A donor in a parabolic dot and a tilted magnetic field

The dot has frequency 0.25 along an axis at sin²θ = 0.36 to z, and 0.5 across it, and B = 1 lies along z. In effective atomic units and without spin, H = ½(p + A)² + 0.09125x² + 0.125y² + 0.065z² − 0.09xz − 1/r, with A = (−½y, ½x, 0). Enclose E, the lowest level with even parity under inversion, in the 3D continuum.

Bounds, including intermediate ones, are rounded outwards (lower ones down, upper ones up). Gaps and percentages come from the printed numbers.

Expanded, H = H₀ − 1/r with H₀ = ½p² + 0.21625x² + 0.25y² + 0.065z² − 0.09xz + ½L_z. Its normal modes have Ω⁶ − 1.5625Ω⁴ + 0.22375Ω² − 1/256 = 0, or Ω = 0.14247, 0.37006 and 1.1854. So its spectrum in the sector starts at E₀ ≈ 0.8490.

By the diamagnetic inequality, 0.385(p + A)² − 1/r ≥ −0.5/0.77. The rest of H is at least 0.328, so E ≥ −0.322. Giving 0.155p² to the attraction puts its level n = 1 at −0.5/0.31. Then H₀ − 0.155p² has Ω⁶ − 1.233125Ω⁴ + 0.10331Ω² − 4.6295e-5 = 0, or Ω = 0.02123, 0.2999 and 1.069, so it's at least 0.695. Together, E ≥ −0.918. From above, the trial function e^(−λr) with nℓ, m = 1s, 0 has ⟨H⟩ = 0.5λ² − λ + 0.53125/λ², and λ = 1.4 gives E ≤ −0.148.

To prove E ≥ ε, show that H − ε has no negative eigenvalue. For a share t of the kinetic energy, write H − ε = [t(p² + λ²)/2 − 1/r] + W. The bracket is diagonal in the Sturmians, which are Coulomb functions with the common exponent λ and ⟨1/r⟩ = 1. Its entries are tλn − 1, with n = radial nodes + ℓ + 1, so only the first few are negative. If W ≥ 0, then W ≥ WP(PWP)⁻¹PW for any projector P (Aronszajn), and with P on a few Sturmians that leaves a finite matrix. For one function φ, with w = ⟨s, Wφ⟩ on each Sturmian s, the determinant changes sign, so that one negative eigenvalue is lifted, if ⟨φ, Wφ⟩ + Σw²/(tλn − 1) < 0. Sturmians left out of a table have w = 0.

Take t = 0.306, λ = 2.5 and ε = −0.263. Then H₀ − 0.153p² has Ω⁶ − 1.237375Ω⁴ + 0.1044601Ω² − 6.050205e-5 = 0, or Ω = 0.0241499, 0.300831 and 1.07065, so it's at least 0.69781. That is at least ε + tλ²/2 = 0.69325, so W ≥ 0. For the single Sturmian φ with nℓ, m = 1s, 0, which L_z annihilates,
  Wφ = [1.735/r − 2.862 + 0.21625x² + 0.25y² + 0.065z² − 0.09xz]φ.
The table has each operator's element between s and φ at λ = 1. By scaling, w is their sum with the weights −2.862/2.5 = −1.1448, 0.21625/2.5³ = 0.01384, 0.25/2.5³ = 0.016, 0.065/2.5³ = 0.00416 and −0.09/2.5³ = −0.00576, plus 1.735 for s = φ.
s (nℓ, m) | overlap | x² | y² | z² | xz | w | tλn − 1 | w²/(tλn − 1)
1s, 0 | 1 | 1 | 1 | 1 | 0 | 0.6242 | −0.235 | −1.658
2s, 0 | −√2/2 | −3√2/2 | −3√2/2 | −3√2/2 | 0 | 0.7374 | 0.53 | 1.026
3s, 0 | 0 | √3 | √3 | √3 | 0 | 0.05889 | 1.295 | 0.0027
3d, 2 | 0 | 3/2 | −3/2 | 0 | 0 | −0.003240 | 1.295 | 8.1e-6
3d, 1 | 0 | 0 | 0 | 0 | −3/2 | 0.008640 | 1.295 | 5.8e-5
3d, 0 | 0 | −√6/2 | −√6/2 | √6 | 0 | −0.02636 | 1.295 | 5.4e-4
3d, −1 | 0 | 0 | 0 | 0 | 3/2 | −0.008640 | 1.295 | 5.8e-5
3d, −2 | 0 | 3/2 | −3/2 | 0 | 0 | −0.003240 | 1.295 | 8.1e-6
4s, 0 | 0 | −1/2 | −1/2 | −1/2 | 0 | −0.01700 | 2.06 | 1.4e-4
4d, 2 | 0 | −√6/4 | √6/4 | 0 | 0 | 0.001323 | 2.06 | 8.5e-7
4d, 1 | 0 | 0 | 0 | 0 | √6/4 | −0.003527 | 2.06 | 6.0e-6
4d, 0 | 0 | 1/2 | 1/2 | −1 | 0 | 0.01076 | 2.06 | 5.6e-5
4d, −1 | 0 | 0 | 0 | 0 | −√6/4 | 0.003527 | 2.06 | 6.0e-6
4d, −2 | 0 | −√6/4 | √6/4 | 0 | 0 | 0.001323 | 2.06 | 8.5e-7
The last column and ⟨φ, Wφ⟩ = 0.6242 add up to −0.0042 < 0. That lifts the bracket's only negative entry, so E ≥ −0.263.

A mixture φ = Σ c·s does better, at t = 0.28, λ = 2.5 and ε = −0.22. Then H₀ − 0.14p² has Ω⁶ − 1.265Ω⁴ + 0.112198Ω² − 0.00017028 = 0, or Ω = 0.0393006, 0.307076 and 1.08128, so it's at least 0.71382. That covers ε + tλ²/2 = 0.655. With ⟨X⟩ for ⟨s, Xφ⟩ at λ = 2.5,
  w = ⟨s, Wφ⟩ = 1.8·n·c − 2.905⟨1⟩ + 0.21625⟨x²⟩ + 0.25⟨y²⟩ + 0.065⟨z²⟩ − 0.09⟨xz⟩, as L_z annihilates φ.
s (nℓ, m) | c | ⟨1⟩ | ⟨x²⟩ | ⟨y²⟩ | ⟨z²⟩ | ⟨xz⟩ | w | tλn − 1 | w²/(tλn − 1)
1s, 0 | 6 | 2.966 | 0.6555 | 0.6555 | 0.6555 | 0 | 2.532 | −0.3 | −21.37
2s, 0 | −2 | −3.297 | −1.711 | −1.711 | −1.711 | 0 | 1.469 | 0.4 | 5.395
3s, 0 | 0 | 0.9798 | 1.919 | 1.919 | 1.919 | 0 | −1.827 | 1.1 | 3.034
3d, 2 | 0 | 0 | 1.255 | −1.255 | 0 | 0 | −0.04236 | 1.1 | 0.0016
3d, 1 | 0 | 0 | 0 | 0 | 0 | −1.255 | 0.1130 | 1.1 | 0.012
3d, 0 | 0 | 0 | −1.0246 | −1.0246 | 2.0491 | 0 | −0.3445 | 1.1 | 0.11
3d, −1 | 0 | 0 | 0 | 0 | 0 | 1.255 | −0.1130 | 1.1 | 0.012
3d, −2 | 0 | 0 | 1.255 | −1.255 | 0 | 0 | −0.04236 | 1.1 | 0.0016
4s, 0 | 0 | 0 | −1.0066 | −1.0066 | −1.0066 | 0 | −0.5348 | 1.8 | 0.1589
4d, 2 | 0 | 0 | −0.9003 | 0.9003 | 0 | 0 | 0.03039 | 1.8 | 5.1e-4
4d, 1 | 0 | 0 | 0 | 0 | 0 | 0.9003 | −0.08103 | 1.8 | 0.0036
4d, 0 | 0 | 0 | 0.7351 | 0.7351 | −1.470 | 0 | 0.2472 | 1.8 | 0.034
4d, −1 | 0 | 0 | 0 | 0 | 0 | −0.9003 | 0.08103 | 1.8 | 0.0036
4d, −2 | 0 | 0 | −0.9003 | 0.9003 | 0 | 0 | 0.03039 | 1.8 | 5.1e-4
5s, 0 | 0 | 0 | 0.2024 | 0.2024 | 0.2024 | 0 | 0.1075 | 2.5 | 0.0046
5d, 2 | 0 | 0 | 0.2074 | −0.2074 | 0 | 0 | −0.007000 | 2.5 | 2.0e-5
5d, 1 | 0 | 0 | 0 | 0 | 0 | −0.2074 | 0.01867 | 2.5 | 1.4e-4
5d, 0 | 0 | 0 | −0.16933 | −0.16933 | 0.33866 | 0 | −0.05694 | 2.5 | 0.0013
5d, −1 | 0 | 0 | 0 | 0 | 0 | 0.2074 | −0.01867 | 2.5 | 1.4e-4
5d, −2 | 0 | 0 | 0.2074 | −0.2074 | 0 | 0 | −0.007000 | 2.5 | 2.0e-5
Here Σ cw = 12.25 and the last column sums to −12.60. Their total is negative, so E ≥ −0.22.

Now P takes all Sturmians with n ≤ N. The upper bound is Rayleigh–Ritz's in the same shells, with its own λ, and both are checked in interval arithmetic.
N | functions | λ | t | lower | upper | gap/binding | seconds, given λ
1 | 1 | 2.5 | 0.306 | −0.262 | −0.148 | 0.11 | 0.02
2 | 2 | 2.4 | 0.309 | −0.1967 | −0.176 | 0.020 | 0.02
3 | 8 | 2.4 | 0.308 | −0.1926 | −0.1869 | 0.0055 | 0.03
5 | 29 | 2.4 | 0.307 | −0.18961 | −0.18922 | 3.8e-4 | 0.03
7 | 72 | 3 | 0.2091 | −0.189386 | −0.1893592 | 2.6e-5 | 0.1
10 | 190 | 3 | 0.2091 | −0.18936626 | −0.18936606 | 1.9e-7 | 0.6
With E₀ ≈ 0.848984707, the binding energy obeys 1.03835076 ≤ E₀ − E ≤ 1.03835097, and relative gaps use its lower end. The earlier lower bounds fall short of the best upper one by 13% (diamagnetic inequality), 70% (shared kinetic energy), 7.1% (one-function projection) and 3.0% (mixture).

Perturbation theory from −1/2 adds 0.53125 at first order, and −1.011 (ℓ = 0) and −0.1173 (ℓ = 2) at second order. Its total, −1.097, is below the best lower bound by 87% of the binding energy.

Keeping only the lowest angular momenta, at N = 7 and the same λ, with t searched afresh:
max ℓ | its weight in ψ at N = 10 (uncertified) | lower | upper
0 | 0.9947 | −0.1911 | −0.1818
2 | 0.0052 | −0.189431 | −0.18920
4 | 6.8e-5 | −0.189387 | −0.189355

The best Ritz function's moments (uncertified), with the first trial's in brackets, are ⟨1/r⟩ ≈ 1.32 (1.40), ⟨x²⟩ ≈ 0.447 (0.510), ⟨y²⟩ ≈ 0.422 (0.510), ⟨z²⟩ ≈ 0.552 (0.510), ⟨xz⟩ ≈ 0.0361 (0) and ⟨L_z⟩ ≈ −0.00106 (0).

Other levels, bounded the same way:
sector | level | lower | upper | level − E ≥ | ≤
odd ℓ | 1 | 0.4025 | 0.4026 | 0.5918 | 0.5920

Varying a factor on the confining frequencies:
factor | E₀ | binding at least | at most
0.3 | 0.5714 | 0.8880 | 0.8881
0.7 | 0.7148 | 0.9719 | 0.9720
1 | 0.8490 | 1.0383 | 1.0384
1.4 | 1.050 | 1.1274 | 1.1275